Extinction rate of a population with infection and death by isolation

Each site of an infinite chain is empty (0) or holds a particle (1). Strings of adjacent sites change as follows:
1 → 0 at rate 1
10 → 11 and 01 → 11 at rate 0.25 each
010 → 000 at rate 1
Bound the gap α above the empty state: the supremum of the rates at which the mean particle number decays exponentially from every finite start.

Bounds are rounded outwards (lower ones down, upper ones up). Percentages come from the printed bounds.

Let [w] count the occurrences of a pattern w, with * for any site, and let a prime denote the expected rate of change. Empty sites can be eliminated, as in [10] = [1] − [11]. Then
[1]′ = −1.5[1] + 1.5[11] − [111]
[11]′ = 0.5[1] − 2.5[11] + 0.5[1*1] − 0.5[111]
[1*1]′ = 0.5[11] − 4[1*1] + 1.5[111] + 0.5[1**1] + 0.75[1*11] + 0.75[11*1] − 2[1111]
[111]′ = 0.5[11] + 0.5[1*1] − 4[111] + 0.25[1*11] + 0.25[11*1] − 0.5[1111]

Lower bounds. These equations need not close. It is enough to find a combination F, at least a multiple of the particle number, with F′ ≤ −γF in every finite configuration; then α ≥ γ.
- F = [1] has F′ = −1.5[1] + 1.5[11] − [111]. On the configurations 1, 11, 101, 111, 1001, 1011, 1101, 1111, −F′/F is 1.50, 0.75, 1.50, 0.83, 1.50, 1.00, 1.00, 0.88. In general −F′ − 0.75F = 0.75[010] + 0.25[111] ≥ 0, so α ≥ 0.75.
- F = 3[1] + 2[11] has F′ = −3.5[1] − 0.5[11] + [1*1] − 4[111]. On the configurations 1, 11, 101, 111, 1001, 1011, 1101, 1111, −F′/F is 1.17, 0.94, 1.00, 1.12, 1.17, 0.91, 0.91, 1.19. In general −F′ − 0.81F = 0.01[1] + [001] + 0.06[010] + 2.94[111] ≥ 0, so α ≥ 0.81.
- F = 30[1] + 26[11] + 2[1*1] − 13[111] = 30[1] + 15[11] + 11[011] + 2[101] has F′ = −32[1] − 25.5[11] − 1.5[1*1] + 12[111] + [1**1] − 1.75[1*11] − 1.75[11*1] + 2.5[1111]. On the configurations 1, 11, 101, 111, 1001, 1011, 1101, 1111, −F′/F is 1.07, 1.04, 1.06, 1.04, 1.05, 1.05, 1.05, 1.04. In general −F′ − 1.02F = 0.39[1] + 0.47[101] + 0.71[111] + [0001] + 0.01[0010] + 0.74[1011] + 0.75[1101] ≥ 0, so α ≥ 1.02.

Upper bounds. Ending the process once its particles span more than 3 sites only speeds the decay. The shapes 1, 11, 101, 111 then have the generator G = [[−2.5,0.5,0,0], [2,−2.5,0,0.5], [4,0,−5,0.5], [0,2,1,−3.5]]. The vector f = (5, 13, 7, 14) has −Gf = (6, 15.5, 8, 16) ≤ 1.20f, so α ≤ 1.20. Widths 2, 4, 6, 9, 12 with f optimized give 1.50, 1.092, 1.0522, 1.04839, 1.04831 (the last in 4 s).

An F with F′ ≥ −γF likewise gives α ≤ γ. Linear programs over the patterns up to each length, verified in integers, give:
length | α ≥ | α ≤ | seconds
1 | 0.750 | 1.50 | 0.2
2 | 0.813 | 1.30 | 0.2
3 | 1.033 | 1.0503 | 0.2
4 | 1.0439 | 1.04839 | 0.2
5 | 1.0467 | 1.04831 | 0.3
6 | 1.04781 | 1.04831 | 0.7
8 | 1.04825 | 1.04831 | 15

So 1.04825 ≤ α ≤ 1.04831, a width of 0.0057% of the upper bound. Counts of single sites reach 72% of the upper bound.